A wire network of six cells at flux 2/5 per square

· 1 · · ·
2 1 3 · ·
1 1 3 4 5
1 1 6 4 5

Equal digits mark the unit squares of one cell, and thin wires follow the cells' outlines. With f = 2/5 flux quanta per square, bound the lowest eigenvalue λ of (−i d/ds − a)², where a is the vector potential along a wire and junctions are Kirchhoff. In a superconductor, λ sets the Little–Parks shift of Tc.

Bounds are rounded outwards (lower ones down, upper ones up). Percentages come from the printed bounds.

From the picture's lower left corner, the junctions are at A(1, 3), B(2, 3), C(0, 2), D(3, 2), E(4, 2), F(2, 1), G(3, 1), H(2, 0), I(3, 0), J(4, 0). A ring of length P whose flux is δ from an integer costs at least (2πδ/P)². Share out each wire's kinetic energy among rings:

cells enclosed | wires | P | flux | level | share | share×level ≥
1 | AB AC BF CH FH | 12 | 12/5 | π²/225 | 1/2 | 0.0219
2 | AC AC′ | 4 | 2/5 | π²/25 | 1/4 | 0.0986
3 | BD BF DG FG | 6 | 4/5 | π²/225 | 1/4 | 0.0109
5 | EJ EJ′ | 6 | 4/5 | π²/225 | 3/4 | 0.0328
6 | FG FH GI HI | 4 | 2/5 | π²/25 | 1/4 | 0.0986
3, 4 | BD BF DE EJ FG GI IJ | 10 | 8/5 | 4π²/625 | 1/4 | 0.0157
4, 5 | DE DG EJ′ GI IJ | 8 | 8/5 | π²/100 | 1/4 | 0.0246
1, 2, 3 | AB AC′ BD CH DG FG FH | 14 | 18/5 | 4π²/1225 | 1/4 | 0.0080
1, 3, 6 | AB AC BD CH DG GI HI | 14 | 18/5 | 4π²/1225 | 1/4 | 0.0080

No wire's shares may exceed 1 in all, and each wire collects share×level from every ring through it. The phase θ is for later.

wire | cells beside it | ℓ | θ = 2πf∫x dy | share used | cost per probability
AB | 1 | 3 | −4π/5 | 1 | 0.0219 + 0.0080 + 0.0080 = 0.0379
AC | 1, 2 | 2 | −4π/5 | 1 | 0.0219 + 0.0986 + 0.0080 = 0.1285
AC′ | 2 | 2 | 0 | 1/2 | 0.0986 + 0.0080 = 0.1066
BD | 3 | 2 | −12π/5 | 1 | 0.0109 + 0.0157 + 0.0080 + 0.0080 = 0.0426
BF | 1, 3 | 2 | −16π/5 | 1 | 0.0219 + 0.0109 + 0.0157 = 0.0485
CH | 1 | 4 | 0 | 1 | 0.0219 + 0.0080 + 0.0080 = 0.0379
DE | 4 | 1 | 0 | 1/2 | 0.0157 + 0.0246 = 0.0403
DG | 3, 4 | 1 | −12π/5 | 1 | 0.0109 + 0.0246 + 0.0080 + 0.0080 = 0.0515
EJ | 4, 5 | 2 | −32π/5 | 1 | 0.0328 + 0.0157 = 0.0485
EJ′ | 5 | 4 | −8π | 1 | 0.0328 + 0.0246 = 0.0574
FG | 3, 6 | 1 | 0 | 1 | 0.0109 + 0.0986 + 0.0157 + 0.0080 = 0.1332
FH | 1, 6 | 1 | −8π/5 | 1 | 0.0219 + 0.0986 + 0.0080 = 0.1285
GI | 4, 6 | 1 | −12π/5 | 1 | 0.0986 + 0.0157 + 0.0246 + 0.0080 = 0.1469
HI | 6 | 1 | 0 | 1/2 | 0.0986 + 0.0080 = 0.1066
IJ | 4 | 1 | 0 | 1/2 | 0.0157 + 0.0246 = 0.0403

The cheapest wire bounds the whole, so λ ≥ 0.0379, set by AB and CH. From above, London's trial state has constant modulus. If its phase winds (3, 0, 1, 1, 1, 0) times around the cells, its loop currents 2πj obey Kirchhoff's equations, with lengths as resistances and winding − flux as the source:

12j₁ − 2j₂ − 2j₃ − j₆ = 3 − 12/5
−2j₁ + 4j₂ = −2/5
−2j₁ + 6j₃ − j₄ − j₆ = 1 − 4/5
−j₃ + 6j₄ − 2j₅ − j₆ = 1 − 4/5
−2j₄ + 6j₅ = 1 − 4/5
−j₁ − j₃ − j₄ + 4j₆ = −2/5

Thus j ≈ (0.03773, −0.08114, 0.04193, 0.04495, 0.04832, −0.06885), and Σj×(right side) ≈ 0.1097. Times 4π², over the total length 28, this gives λ ≤ 0.1547. The windings (2, 0, 1, 1, 1, 0) give the next-lowest value, 0.1928.

Solving on each wire gives an exact count. The levels below k² number Σ⌊kℓ/π⌋ plus the negative pivots of the Hermitian matrix with diagonal Σ cot kℓ and off-diagonals −Σexp(iθ)/sin kℓ.

Here every kℓ is below π, so only the pivots count.

k | pivots, A to J | count
0.3314 | 3.21, 2.77, 2.45, 6.12, 2.89, 5.88, 4.41, 3.50, 4.84, 0.00066 | 0
0.3315 | 3.21, 2.77, 2.45, 6.12, 2.89, 5.88, 4.41, 3.50, 4.83, −0.0029 | 1

The count gives 0.109825 ≤ λ ≤ 0.109893. The rings reach 34% of that upper bound, and London's exceeds it by 41%.

The three methods at this and other fields:

flux f | rings' bound, best shares | λ | London's bound | windings
1/12 | 0.0285 | 0.0529 to 0.0530 | 0.0585 | (1, 0, 0, 0, 0, 0)
1/6 | 0.0396 | 0.0764 to 0.0765 | 0.142 | (1, 0, 0, 1, 0, 0)
1/4 | 0.0629 | 0.126 to 0.127 | 0.189 | (2, 0, 0, 1, 0, 0)
1/3 | 0.0288 | 0.137 to 0.138 | 0.172 | (2, 0, 1, 1, 1, 0)
2/5 | 0.0390 | 0.109825 to 0.109893 | 0.155 | (3, 0, 1, 1, 1, 0)
5/12 | 0.0368 | 0.0965 to 0.0966 | 0.143 | (3, 0, 1, 1, 1, 0)
1/2 | 0.0366 | 0.0779 to 0.0780 | 0.188 | (3, 0, 1, 1, 1, 1)